Dicke model of 20 qubits with a direct dipole coupling

N = 20 qubits with Pauli matrices X, Y, Z couple to an untruncated mode through q = a + a† and y = ΣXᵢ/√N. In units of a's quantum,
H = a†a + ΣZᵢ + 0.6qy + 0.25y².
Enclose the ground energy E over all spin sectors, and ⟨q²⟩.

Bounds and percentage ranges are rounded outwards (lower ends down, upper ends up), and product states' energies are rounded up. Gaps and percentage errors come from the printed numbers.

With |A|² = A†A, a†a = |a − a†|²/4 + q²/4 − 1/2, so the commuting coordinates x = (q, y) have the potential xᵀKx/4, with K = [1, 1.2; 1.2, 1]. The qubits' splitting is Δ = 2. If their total spin were an oscillator (Holstein–Primakoff), the squared frequencies would be the eigenvalues of diag(1, 2)(K + diag(0, 2)), so z² − 7z + 3.12 = 0 and z ≈ 0.478, 6.52. The unrounded roots estimate E as (Σ√z − 3)/2 − 20 ≈ −19.877294. A product state with ⟨X⟩ = 0, and each mode in its best Gaussian state, gives E ≤ −19.75000. Ritz's method on 1701 permutation-symmetric states about it gives E ≤ −19.87742, a gain of C ≈ 0.127.

From below, subtract |A|²/4 for one operator A on each mode and each qubit, as if the ground state were a Gaussian in x.
For a: A = (a − a†) + 0.85q + 0.37y. Its commutator leaves (0.85 − 1)/2 = −0.075.
For a qubit: A = −icY + 1.41(X − y/√20) + (0.52q + 1.68y)/√20. Its own X has the weight 1.41 + (1.68 − 1.41)/20 = 1.4235, so c = 2/1.4235 ≈ 1.404988 makes the commutator supply Z. In the sum over the group, Σ(X − y/√N)² = N − y² and its cross terms cancel, so the group costs 20(c² + 1.41²)/4 ≤ 19.81046.
Let W's rows be the linear forms in x that end each A. What is left of K is
K + diag(0, 1.41²) − WᵀW = [0.0071, 0.0119; 0.0119, 0.0288].
That is positive semidefinite, with the nonzero pivots 0.0071, 0.0089, so E ≥ −0.075 − 19.81046 = −19.88546.

With more digits, and with parts of W left out:
restriction | lower bound | gap/C | time
no x in the mode's A (adiabatic) | −20.275 | 3.1 | 8 ms
W diagonal | −20.497 | 4.9 | 7 ms
no q in the qubits' A | −20.117 | 1.9 | 8 ms
no y in the mode's A | −19.916 | 0.30 | 8 ms
no restriction | −19.87777 | 0.0028 | 8 ms
The oscillator estimate is too high by 0.099% to 0.38% of C.

Re-optimized squares give H + 0.01q² ≥ −19.86441 and H − 0.01q² ≥ −19.89164. Subtracting E ≤ −19.87742 and dividing shows 1.301 ≤ ⟨q²⟩ ≤ 1.422 in the ground state, where a's vacuum has 1.

With one thing changed, and C taken afresh in each row:
change | product state's ⟨X⟩ | its energy | oscillator estimate | E | gap/C
mode–qubit couplings × 0.25 | 0 | −19.750000 | −19.780630 | [−19.779873, −19.779846] | 9.0e-4
× 0.5 | 0 | −19.750000 | −19.797381 | [−19.796827, −19.796780] | 0.0010
× 0.75 | 0 | −19.75000 | −19.82775 | [−19.82758, −19.82746] | 0.0015
× 1.5 | 0.487 | −19.933 | unstable | [−20.324, −20.227] | 0.33
× 2 | 0.909 | −27.957 | unstable | [−28.242, −28.003] | 5.2
each N × 4 | 0 | −79.750000 | −79.877294 | [−79.877412, −79.877326] | 6.8e-4
each N × 20 | 0 | −399.750000 | −399.877294 | [−399.877318, −399.877300] | 1.4e-4